Local energies of the spin-½ XY chain

Each site n ∈ ℤ has a spin Sₙ of length ½ (ħ = 1), and

H = Σₙ [−SˣₙSˣₙ₊₁ − 0.5 SʸₙSʸₙ₊₁].

Bound the ground-state energy per site, e, by Barta's inequality with Jastrow functions.

Bounds are rounded outwards (lower ones down, upper ones and ⟨H⟩ up). Gaps come from the printed bounds.

No off-diagonal element in the z basis is positive. The ground state is then nonnegative, so for any ψ > 0, e is an average of the local energy Hψ/ψ per site over configurations, and at least its minimum.

For ψ = 1 the local energy is −0.125 on the repeated pattern ↑, −0.375 on ↑↓, −7/24 on ↑↑↓ and −0.25 on ↑↑↑↓, and a search of all patterns finds nothing lower than −0.375.

For ψ = Πₙ u^(2 SᶻₙSᶻₙ₊₁), lowering Sᶻₙ and lowering Sᶻₙ₊₁ multiplies ψ by u^(−2Sᶻₙ₋₁ − 2Sᶻₙ₊₂); lowering Sᶻₙ and raising Sᶻₙ₊₁, by u^(−2Sᶻₙ₋₁ + 2Sᶻₙ₊₂) (with the values before the move).

pattern | local energy | at u = 7/8
↑ | −0.125u⁻² | −0.1633
↑↓ | −0.375u² | −0.2871
↑↑↓ | −0.25 − (1/24)u² | −0.2819
↑↑↑↓ | −0.25 | −0.2500
↑↑↓↓ | −0.1875u⁻² − 0.0625u² | −0.29275

Each piece of the local energy depends on at most four consecutive spins, so a configuration is a path through overlapping words, and the lowest is a cycle. The table shows a few, including the lowest from a search of them all, the pattern ↑↑↓↓, so e ≥ −0.2928.

For ψ = Πₙ u^(2 SᶻₙSᶻₙ₊₁) v^(2 SᶻₙSᶻₙ₊₂), lowering Sᶻₙ and lowering Sᶻₙ₊₁ multiplies ψ by u^(−2Sᶻₙ₋₁ − 2Sᶻₙ₊₂) v^(−2Sᶻₙ₋₂ − 2Sᶻₙ₋₁ − 2Sᶻₙ₊₂ − 2Sᶻₙ₊₃); lowering Sᶻₙ and raising Sᶻₙ₊₁, by u^(−2Sᶻₙ₋₁ + 2Sᶻₙ₊₂) v^(−2Sᶻₙ₋₂ + 2Sᶻₙ₋₁ − 2Sᶻₙ₊₂ + 2Sᶻₙ₊₃).

pattern | local energy | at u = 7/9, v = 18/19
↑ | −0.125u⁻²v⁻⁴ | −0.2565
↑↓ | −0.375u²v⁻⁴ | −0.28162
↑↑↓ | −0.25v² − (1/24)u² | −0.2496
↑↑↑↓ | −0.25 | −0.2500
↑↑↓↓ | −0.1875u⁻²v⁴ − 0.0625u²v⁴ | −0.2801
↑↑↑↓↓↓ | −0.125u⁻² − (1/12)v² | −0.2814

With words of six spins, the search finds no cycle below the pattern ↑↓, so e ≥ −0.2817.

A matrix-product state of bond dimension 16 gives e ≤ −0.26588. Each row below optimizes one factor for every product of z components of its type and of even degree. The factors printed above were simplified, so a row of the same type can do better. A gap is the distance to −0.26588 as a fraction of |e| ≈ 0.26588.

products | factors | e ≥ | gap | some lowest patterns | ⟨H⟩ in ψ | time
pairs, distance ≤ 1 | 1 | −0.291 | 9.4% | ↑↓, ↑↑↓↓ | −0.2615 | 0.01 s
pairs, distance ≤ 2 | 2 | −0.281 | 5.7% | ↑↓, ↑↑↓↓, ↑↑↑↓↓↓ | −0.26546 | 0.01 s
pairs, distance ≤ 3 | 3 | −0.2736 | 2.9% | ↑, ↑↓, ↑↑↓↓ | −0.26555 | 0.01 s
pairs, distance ≤ 4 | 4 | −0.2724 | 2.5% | ↑, ↑↓, ↑↑↓↓ | −0.26558 | 0.01 s
pairs, distance ≤ 5 | 5 | −0.2723 | 2.4% | ↑, ↑↓, ↑↑↓↓ | −0.26557 | 0.02 s
pairs, distance ≤ 6 | 6 | −0.2719 | 2.3% | ↑↓, ↑↑↓↓, ↑↑↓↑↓↓ | not computed | 0.07 s
degree ≤ 4, distance ≤ 5 | 15 | −0.2681 | 0.83% | ↑↓, ↑↑↓↓, ↑↑↑↑↓ | −0.26585 | 0.1 s
degree ≤ 4, distance ≤ 6 | 26 | −0.2676 | 0.65% | ↑↓, ↑↑↓↓, ↑↑↑↑↑↓ | not computed | 0.4 s

So local energies and that state give −0.2676 ≤ e ≤ −0.26588. The lower bound comes from the optimized factors of the row “degree ≤ 4, distance ≤ 6”, by a separate certificate that is not printed. For comparison, locally translation-invariant density matrices on seven spins give e ≥ −0.2670 (0.4 s), a gap of 0.00112, which is 1.5 times narrower than the 0.00172 of local energies. Altogether, with those density matrices, −0.2670 ≤ e ≤ −0.26588.